Glauber dynamics of the Ising ferromagnet on the body-centred cubic lattice

Every site of the body-centred cubic lattice (each site has 8 neighbours) has a spin + or −. A configuration's weight has a factor 6/5 per bond with equal spins. At rate 1 each site is redrawn given the rest. Bound the generator's least nonzero decay rate Δ, for all large periodic systems whose sides are multiples of 6 cells.

All bounds and ranges are rounded outwards (lower limits down, upper ones up). The percentage width comes from the printed bounds.

Dobrushin's bound. A one-site difference between two coupled copies heals at rate 1. It spreads to a neighbour no faster than its influence, the total variation by which it changes that neighbour's law. So Δ ≥ 1 − Σ influence. Throughout, outside neighbours are treated as independent, even if shared or adjacent, which only adds cases. A site's law, as one neighbour (the partner) changes, with one row for each value of its odds:
other neighbours | odds +:− without the partner | P(+) if the partner is +, − | influence (decimals rounded up)
+++++++ | 279936:78125 | 1679616/2070241, 46656/62281 | 0.0622
++++++− | 7776:3125 | 46656/62281, 1296/1921 | 0.0745
+++++−− | 216:125 | 1296/1921, 36/61 | 0.0845
++++−−− | 6:5 | 36/61, 1/2 | 11/122
+++−−−− | 5:6 | 1/2, 25/61 | 11/122
++−−−−− | 125:216 | 25/61, 625/1921 | 0.0845
+−−−−−− | 3125:7776 | 625/1921, 15625/62281 | 0.0745
−−−−−−− | 78125:279936 | 15625/62281, 390625/2070241 | 0.0622
Here 1 − (8·11/122) gives Δ ≥ 17/61.

Pairs. Minus the generator is a sum H of projectors hₓ = 1 − (conditional average over site x), which commute unless adjacent, so H² ≥ H + Σ{h,h′} over bonds. Also {h,h′} ≥ −c(h + h′), with c the two sites' maximal correlation given the rest. The largest distinct values:
their odds without each other | joint weights | c²
6:5, 6:5 | [[36,25], [25,25]] | 275²/(61·50·61·50) = 121/14884
So the largest c equals the largest influence, and this gains nothing on Dobrushin.

The coefficient of h may depend on the other sites, which h leaves alone. An exact check shows {h,h′} + ah + a′h′ ≥ 0 with these a, listed by the site's odds without its partner, for partner +, −:
279936:78125 → 0.088, 0.056; 7776:3125 → 0.093, 0.068; 78125:279936 → 0.056, 0.088; 216:125 → 0.095, 0.079; 3125:7776 → 0.068, 0.093; 6:5 → 0.094, 0.088; 125:216 → 0.079, 0.095; 5:6 → 0.088, 0.094
Over its bonds, a site's a add up, for example, to 0.056 + 7·0.093 = 0.707 amid +++++++−; 2·0.068 + 6·0.095 = 0.706 amid ++++++−−; 3·0.079 + 5·0.094 = 0.707 amid +++++−−−; 4·0.088 + 4·0.088 = 0.704 amid ++++−−−−; 3·0.079 + 5·0.094 = 0.707 amid +++−−−−−; 2·0.068 + 6·0.095 = 0.706 amid ++−−−−−−; 0.056 + 7·0.093 = 0.707 amid +−−−−−−−. The largest possible sum is 0.707, so Δ ≥ 0.293.

Clusters. A semidefinite program shares the products in H² among the bonds and the connected sets of k sites, so that each set's Σb{h,h′} + Σah is ≥ 0 for every boundary. Then Δ ≥ 1 − Σa, summed over the sets that contain a site.
k | shapes | boundary cases | Δ ≥ (each a constant) | Δ ≥ (each a depends on the neighbours) | unknowns in the latter | seconds
2 | 1 | 36 | 0.278 | 0.297 | 16 | 0.05
3 | 1 | 288 | 0.278 | 0.303 | 55 | 0.6
4 | 3 | 2758 | 0.283 | 0.305 | 129 | 33
Without the positive products of non-neighbours, k = 4 gives 0.304.

Upper bound. Δ ≤ ⟨H²⟩/⟨H⟩ for any test function. Take Σεₓuₓ, with u = 1, −1 on +, − and ε of one sign. With dₓ = hₓuₓ, the ratio is 1 + 2Σ_bonds Re(ε*ε′)⟨dd′⟩/Σ_sites |ε|²⟨d²⟩. Each average lies between its extremes over all boundary conditions of a surrounding patch:
patch | ⟨d²⟩ | ⟨dd′⟩ | Δ ≤
16 sites (0.1 s) | 0.858 to 0.944 | −0.0824 to −0.0671 | 0.432
20 sites (1 s) | 0.87 to 0.941 | −0.0816 to −0.0692 | 0.412
Per cell, the last is 1 + (−8·0.0692)/(0.941). So 0.305 ≤ Δ ≤ 0.412, a width of 26% of the upper bound.